Temple and Schur bounds for Fe₄ as a sulfide-bridged chain

Site 1 is Fe²⁺ (s = 2); sites 2, 3, 4 are Fe³⁺ (s = 5/2). H = Σ J Sᵢ·Sⱼ over 3 bonds (model values, cm⁻¹):
J = 400 on 2–3
J = 350 on 3–4
J = 200 on 1–2
Bound E(S), the lowest energy of total spin S, and find the ground state's spin.

Bounds are rounded outwards (lower ones down, upper ones up), and the squared elements w and the terms of Schur's sum are rounded up. Errors and differences come from the printed numbers.

With S(…) summing spins, H is H₀ = 350 S(2,4)·S₃ plus V = 200 S₁·S₂ + 50 S₂·S₃. If S(2,4) and S(2,3,4) have spins a and b, H₀ has Kambe's levels ε = −175 a(a+1) + 175 b(b+1) − 1531.25. Piece by piece,
  50 S₂·S(1,3) ≥ −50×(5/2)×(9/2 + 1) = −687.5
  150 S₁·S₂ ≥ −150×2×(5/2 + 1) = −1050
Pairs in several pieces get their full J: 150 + 50 = 200 on 1–2. So V ≥ −687.5 − 1050 = −1737.5.

By Weyl, a sector's nth level is at least its nth ε − 1737.5; ρ is this bound for n = 2. Its first Kambe state has ⟨H⟩ = η ≥ E, where each bond of V adds J × projection factors × the dot product of the groups it joins. V's squared elements w to other states follow from 6j symbols, and only nonzero ones are listed. Temple gives E ≥ η − Σw/(ρ − η) if η < ρ. The Schur complement gives E ≥ L if L < ρ and Σ w/(ε − 1737.5 − L) ≤ η − L.

S = 1/2, 10 multiplets: (a, b) = (5, 5/2) at ε = −5250, (4, 3/2) at −4375, (4, 5/2) at −3500, (3, 3/2) at −2975, …
  η = −5250 + 200×(6/7)×(−7) + 50×(1/2)×(−15) = −6825, and ρ = −6112.5.
  To (4, 3/2) at −4375: w = 200²×11/18 < 24445
  To (4, 5/2) at −3500: w = (4×200 − 5×50)²×11/144 < 23108
  Temple: E ≥ −6825 − 47553/712.5 ≥ −6891.8.
  Schur: L = −6871.4 works, as 24445/758.9 + 23108/1633.9 ≤ 32.22 + 14.15 = 46.37 ≤ 46.4.

S = 3/2, 17 multiplets: (a, b) = (5, 5/2) at ε = −5250, (4, 3/2) at −4375, (5, 7/2) at −4025, (3, 1/2) at −3500, …
  η = −5250 + 200×(6/7)×(−11/2) + 50×(1/2)×(−15) = −45975/7, between −6567.86 and −6567.85, and ρ = −6112.5.
  To (4, 3/2) at −4375: w = 200²×77/36 < 85556
  To (5, 7/2) at −4025: w = 200²×45/49 < 36735
  To (4, 5/2) at −3500: w = (22×200 − 35×50)²×11/7056 < 10948
  To (4, 7/2) at −2275: w = 200²×5/441 < 453.6
  Temple: E ≥ −6567.86 − 133692.6/455.35 ≥ −6861.5.
  Schur: L = −6747.4 works, as 85556/634.9 + 36735/984.9 + 10948/1509.9 + 453.6/2734.9 ≤ 134.76 + 37.3 + 7.26 + 0.17 = 179.49 ≤ 179.54.

S = 5/2, 21 multiplets: (a, b) = (5, 5/2) at ε = −5250, (4, 3/2) at −4375, (5, 7/2) at −4025, (3, 1/2) at −3500, …
  η = −5250 + 200×(6/7)×(−3) + 50×(1/2)×(−15) = −42975/7, between −6139.29 and −6139.28, and ρ = −6112.5.
  To (4, 3/2) at −4375: w = 200²×11/3 < 146667
  To (5, 7/2) at −4025: w = 200²×405/196 < 82654
  To (4, 5/2) at −3500: w = (12×200 − 35×50)²×11/7056 < 658.7
  To (4, 7/2) at −2275: w = 200²×5/196 < 1021
  Temple: E ≥ −6139.29 − 231000.7/26.78 ≥ −14765.2, worse than Weyl's −6987.5.
  Schur: L = −6566.3 works, as 146667/453.8 + 82654/803.8 + 658.7/1328.8 + 1021/2553.8 ≤ 323.2 + 102.83 + 0.5 + 0.4 = 426.93 ≤ 427.01.

S = 7/2, 22 multiplets: (a, b) = (5, 5/2) at ε = −5250, (4, 3/2) at −4375, (5, 7/2) at −4025, (4, 5/2) at −3500, …
  η = −5250 + 200×(6/7)×(1/2) + 50×(1/2)×(−15) = −38775/7, between −5539.29 and −5539.28, and ρ = −6112.5.
  To (4, 3/2) at −4375: w = 200²×11/3 < 146667
  To (5, 7/2) at −4025: w = 200²×1125/392 < 114796
  To (4, 5/2) at −3500: w = (2×200 + 35×50)²×11/7056 < 7207
  To (4, 7/2) at −2275: w = 200²×125/3528 < 1418
  Temple fails, as η ≥ ρ.
  Schur: L = −6352.4 works, as 146667/239.9 + 114796/589.9 + 7207/1114.9 + 1418/2339.9 ≤ 611.37 + 194.61 + 6.47 + 0.61 = 813.06 ≤ 813.11.

Diagonalization certifies −6852.975 ≤ E(1/2) ≤ −6852.974. Errors from that upper end, relative to η − E ≈ −6825 + 6852.974 = 27.974, with Schur and Ritz keeping the lowest Kambe states exactly:
  Weyl: ≥ −6987.5 (481%)
  Temple: ≥ −6891.8 (139%)
  1 state: ≥ −6871.4 (66%), ≤ −6825 (100%)
  2 states: ≥ −6856.2 (12%), ≤ −6844.4 (31%)
  3 states: ≥ −6853.37 (1.4%), ≤ −6852.24 (2.6%)
  5 states: ≥ −6852.981 (0.025%), ≤ −6852.962 (0.043%)
Second-order perturbation theory, −6825 − 24445/875 − 23108/1750 ≈ −6866.1, is too low by 47% of η − E.

For other spins Weyl gives E(9/2) ≥ −6987.5 from (5, 5/2), E(11/2) ≥ −5762.5 from (5, 7/2), E(13/2) ≥ −4187.5 from (5, 9/2), and no less for the rest. Schur improves that to E(9/2) ≥ −5862.4. So S = 1/2 is lowest, by between −6747.4 + 6852.974 = 105.574 and −6567.85 + 6852.975 = 285.125 cm⁻¹.